Lowest level of a quantum-well structure with 100 meV barriers

In this cross-section the outer rectangles reach to infinity. The inner columns are 8, 8 and 3 nm wide, and the inner rows, from the top, 8, 5 and 8 nm high.

  1    2    3    4    5
  6    7   [8]   9   10
 11  [12] [13] [14]  15
 16   17  [18] [19] [20]
 21   22   23  [24]  25

Brackets mark the well material, with V = 0 and effective mass m = 0.35. Elsewhere V = 100 meV and m = 0.4. Bound the lowest level E of −∇·c∇ + V in the plane, where c = (38.1/m) meV·nm², and its binding energy below the continuum of the quantum wells. Where is the coarse lower bound's slack?

Bounds, including those on the binding energy, are rounded outwards (lower ones down, upper ones up). Gaps and binding energies come from the printed bounds.

In meV and nm, c = 108.9 in the well and 95.25 outside. Motion along any one column or row costs at least that line's one-dimensional lowest level ε.

line | well widths | ε ≥
column 1, 6, 11, 16, 21 | no well | 100
column 2, 7, 12, 17, 22 | 5 nm | 20.2
column 3, 8, 13, 18, 23 | 21 nm | 1.9
column 4, 9, 14, 19, 24 | unbounded | 0
column 5, 10, 15, 20, 25 | 8 nm | 10.2
row 1, 2, 3, 4, 5 | no well | 100
row 6, 7, 8, 9, 10 | 8 nm | 10.2
row 11, 12, 13, 14, 15 | 19 nm | 2.3
row 16, 17, 18, 19, 20 | unbounded | 0
row 21, 22, 23, 24, 25 | 3 nm | 37.4

The outermost lines put the continuum's edge between 10.2071 and 10.2072. With ε as the potential along the other axis, and the smaller c throughout, the adiabatic bound is E ≥ 4.7 by columns and 3.7 by rows. Hard walls around an 11×13 nm rectangle give E ≤ 108.9×290π²/20449 ≤ 15.3, too high to show binding.

Hersch's method gives each shared border its own number p, and adds p∫ψ² over that border to the energy on one side and −p∫ψ² on the other, which changes nothing in total. Each rectangle then separates into intervals with these Robin coefficients at their ends (c∂ψ/∂n + pψ = 0), and E is at least the lowest rectangle's level. The table gives each interval's two coefficients and its ground state, with rounded constants and coordinates measured within the rectangle, and adds up the exact levels, each rounded down.

rectangle | x ends: ground state | y ends: ground state | level ≥
1 | (open, −83): exp(0.871x) | (−43, open): exp(−0.451y) | 100 − 72.4 − 19.5 = 8.1
2 | (83, −93): cosh(0.976x + 1.4) | (−9, open): exp(−0.0945y) | 100 − 90.9 − 0.9 = 8.2
3 | (93, 93): sin(0.315x + 0.31) | (−98, open): exp(−1.03y) | 100 + 9.4 − 100.9 = 8.5
4 | (−93, 66): cosh(0.977(3−x) + 0.89) | (−12, open): exp(−0.126y) | 100 − 91.0 − 1.6 = 7.4
5 | (−66, open): exp(−0.693x) | (−67, open): exp(−0.703y) | 100 − 45.8 − 47.2 = 7.0
6 | (open, −5): exp(0.0525x) | (−94, 43): cosh(0.987(8−y) + 0.49) | 100 − 0.3 − 92.8 = 6.9
7 | (5, −72): cosh(0.756x + 0.070) | (−60, 9): cosh(0.630(8−y) + 0.15) | 100 − 54.5 − 37.8 = 7.7
8 | (72, 75): sin(0.291(8−x) + 0.40) | (−18, 98): sinh(0.142(8−y) + 0.16) | 9.2 − 2.3 = 6.9
9 | (−75, 87): sinh(0.786(3−x) + 1.3) | (−57, 12): cosh(0.598(8−y) + 0.21) | 100 − 58.9 − 34.2 = 6.9
10 | (−87, open): exp(−0.913x) | (−35, 67): sinh(0.367(8−y) + 0.58) | 100 − 79.5 − 12.9 = 7.6
11 | (open, −103): exp(1.08x) | (94, 94): sin(0.455y + 0.43) | 100 − 111.4 + 19.7 = 8.3
12 | (103, −30): sinh(0.272x + 0.30) | (51, 60): cos(0.374y − 0.90) | −8.1 + 15.2 = 7.1
13 | (30, 15): cos(0.196x − 0.95) | (0, 18): cos(0.160y) | 4.1 + 2.7 = 6.8
14 | (−15, 67): sin(0.223(3−x) + 0.35) | (−11, 57): sin(0.135(5−y) + 0.25) | 5.4 + 1.9 = 7.3
15 | (−67, open): exp(−0.703x) | (−66, 35): cosh(0.693(5−y) + 0.59) | 100 − 47.2 − 45.8 = 7.0
16 | (open, −3): exp(0.0315x) | (26, −94): cosh(0.987y + 0.28) | 100 − 0.1 − 92.8 = 7.1
17 | (3, −79): cosh(0.829x + 0.038) | (51, −51): exp(0.535y) | 100 − 65.6 − 27.4 = 7.0
18 | (79, 4): sin(0.189x + 0.25) | (84, 0): cos(0.169(8−y)) | 3.8 + 3.1 = 6.9
19 | (−4, 15): cos(0.161x + 0.22) | (41, 11): sin(0.196y + 0.48) | 2.8 + 4.1 = 6.9
20 | (−15, open): exp(−0.138x) | (84, 66): sin(0.292y + 0.36) | −2.1 + 9.2 = 7.1
21 | (open, −90): exp(0.945x) | (open, −26): exp(0.273y) | 100 − 85.1 − 7.1 = 7.8
22 | (90, −79): sinh(0.829x + 1.4) | (open, −51): exp(0.535y) | 100 − 65.6 − 27.4 = 7.0
23 | (79, −41): sinh(0.430x + 0.57) | (open, −84): exp(0.882y) | 100 − 17.7 − 74.1 = 8.2
24 | (41, 42): cos(0.461x − 0.69) | (open, −41): exp(0.377y) | 23.1 − 15.5 = 7.6
25 | (−42, open): exp(−0.441x) | (open, −84): exp(0.882y) | 100 − 18.6 − 74.1 = 7.3

Hence E ≥ 6.8, set by rectangle 13. Subdividing tightens this. Each row below uses the optimal p on its grid for the lower bound, and Rayleigh–Ritz with piecewise biquadratic functions for the upper one. Those end in exponential tails.

parts per inner side | per open side | numbers p | lower | upper | gap/binding | time
1 | 1 | 40 | 7.046 | 7.996 | 35% | 8 ms
2 | 2 | 180 | 7.281 | 7.535 | 9.3% | 30 ms
4 | 4 | 760 | 7.405 | 7.475 | 2.6% | 0.1 s
8 | 8 | 3120 | 7.449 | 7.467 | 0.66% | 0.5 s
16 | 17 | 13284 | 7.4617 | 7.4663 | 0.17% | 4.3 s

It binds by 2.7408 to 2.7455 meV (the table divides by the first), where the adiabatic bound allows 5.6 and the certificate 3.5.

With undivided rectangles, the best p makes all 25 levels equal, and their Lagrange multipliers act as probabilities. On the best trial state the 25 inequalities have a total slack of 7.4663 − 7.046 ≈ 0.42. The shares, uncertified, are:

rectangle | multiplier | trial probability | slack
18 | 30.5% | 33.1% | 13.7%
13 | 26.9% | 27.2% | 15.5%
19 | 13.9% | 13.7% | 11.0%
20 | 11.8% | 10.2% | 8.3%
8 | 8.0% | 7.6% | 4.5%
14 | 4.6% | 4.6% | 6.9%
12 | 2.4% | 1.8% | 2.9%
24 | 0.6% | 0.4% | 1.4%
15 | 0.3% | 0.4% | 13.3%
17 | 0.2% | 0.3% | 8.1%
9, 23 (each) | 0.2% | 0.2% | 3.9%
7 | 0.2% | 0.2% | 4.0%
25 | 0.2% | 0.1% | 2.4%
the other eleven together | <0.1% | <0.1% | 0.2%